Two strictly correlated electrons in a triple dot

In continuous three-dimensional space, the density ρ is a sum of normalized Gaussians ∝ exp(−a|r − R|²) with centres R on the z axis: weight 0.5 with a = 1 at z = 0, weight 1 with a = 4 at z = 1.5 and weight 0.5 with a = 4 at z = 5.5. At distance d the two electrons repel with 1/d. V is the least mean repulsion of any plan, a joint distribution of their positions with density ρ.

Bounds on V are rounded outwards (lower ones down, upper ones up). Percentages come from the printed numbers.

Let s be the distance from the z axis. Each electron has ⟨z⟩ = 2.125, a variance of 4.39 in z, and ⟨s²⟩ = 0.438. The mean d² is at most about 4(4.39 + 0.438), which would need a fixed centre of mass. As 1/d is falling and convex in d², V ≥ 0.227, which misses by 30% of V (in percentages, the best upper bound below stands for V). Independent electrons would repel by 0.791 (uncertified).

Putting them on opposite sides of the axis keeps ρ and maximizes d² = (z − z′)² + (s + s′)², which leaves a transport problem in the half-plane of (z, s). On a mesh, a plan that pairs cells gives an upper bound. A bilinear Kantorovich potential with u(r) + u(r′) ≤ 1/d everywhere gives V ≥ ∫ρu. Both allow for the curvature of 1/d, at most 2/d³, inside the cells, and for the density beyond the mesh.
cells | V ≥ | V ≤ | gap/V | time
18×6 | 0.253 | 0.333 | 25% | 0.2 s
30×10 | 0.3157 | 0.3277 | 3.7% | 0.3 s
48×16 | 0.3231 | 0.3263 | 0.98% | 2 s
72×24 | 0.32468 | 0.32583 | 0.35% | 18 s
108×36 | 0.32515 | 0.32565 | 0.15% | 190 s

Moving the dots, with their shapes fixed (72×24 cells):
centres | V ≥ | V ≤
0, 0.375, 1.375 | 0.5990 | 0.6016
0, 0.75, 2.75 | 0.4622 | 0.4640
0, 2.25, 8.25 | 0.2489 | 0.2498

The rest is uncertified, from the finest mesh. For an electron at a given z, the table has the density per unit length, the mean number to its left, its partner's mean position and distance, u on and off the axis, and half the Hartree potential on the axis, which an independent partner would give. Only the potentials' slopes are comparable.
z | per length | number to the left | partner's z | distance | u, s = 0 | u, s = 0.6 | ½v_H
−1 | 0.10 | 0.04 | 1.7 | 3.0 | 0.022 | 0.012 | 0.45
−0.5 | 0.22 | 0.12 | 1.8 | 2.6 | 0.096 | 0.078 | 0.55
0 | 0.28 | 0.25 | 1.8 | 2.4 | 0.189 | 0.160 | 0.66
0.5 | 0.24 | 0.38 | 2.1 | 2.3 | 0.290 | 0.252 | 0.81
1 | 0.52 | 0.54 | 4.3 | 3.7 | 0.318 | 0.314 | 1.11
1.5 | 1.16 | 0.99 | 4.0 | 3.8 | 0.345 | 0.332 | 1.35
2 | 0.42 | 1.42 | 0.1 | 2.2 | 0.304 | 0.265 | 1.04
2.5 | 0.02 | 1.50 | 0.5 | 2.2 | 0.197 | 0.167 | 0.68
3 | 0.0002 | 1.50 | 0.5 | 2.6 | 0.102 | 0.085 | 0.52
3.5 | 2×10⁻⁶ | 1.50 | 0.6 | 3.1 | 0.039 | 0.029 | 0.45
4 | 7×10⁻⁵ | 1.50 | 0.6 | 3.6 | −0.006 | −0.013 | 0.43
4.5 | 0.01 | 1.50 | 0.6 | 4.0 | −0.041 | −0.046 | 0.47
5 | 0.21 | 1.54 | 0.9 | 4.2 | −0.069 | −0.074 | 0.61
5.5 | 0.56 | 1.75 | 1.3 | 4.3 | −0.097 | −0.101 | 0.73
6 | 0.21 | 1.96 | 1.5 | 4.5 | −0.122 | −0.126 | 0.57

The plan has a correlation coefficient of −0.25 along the axis and −0.79 across it. Its mean d² is 12.5, against the limit of 19.3, and d has mean 3.39 and spread 1.0. With 1.50 electrons below z = 3.5, both lie on one side of it with probability 0.50; the least possible is 0.50, and independence gives 0.63.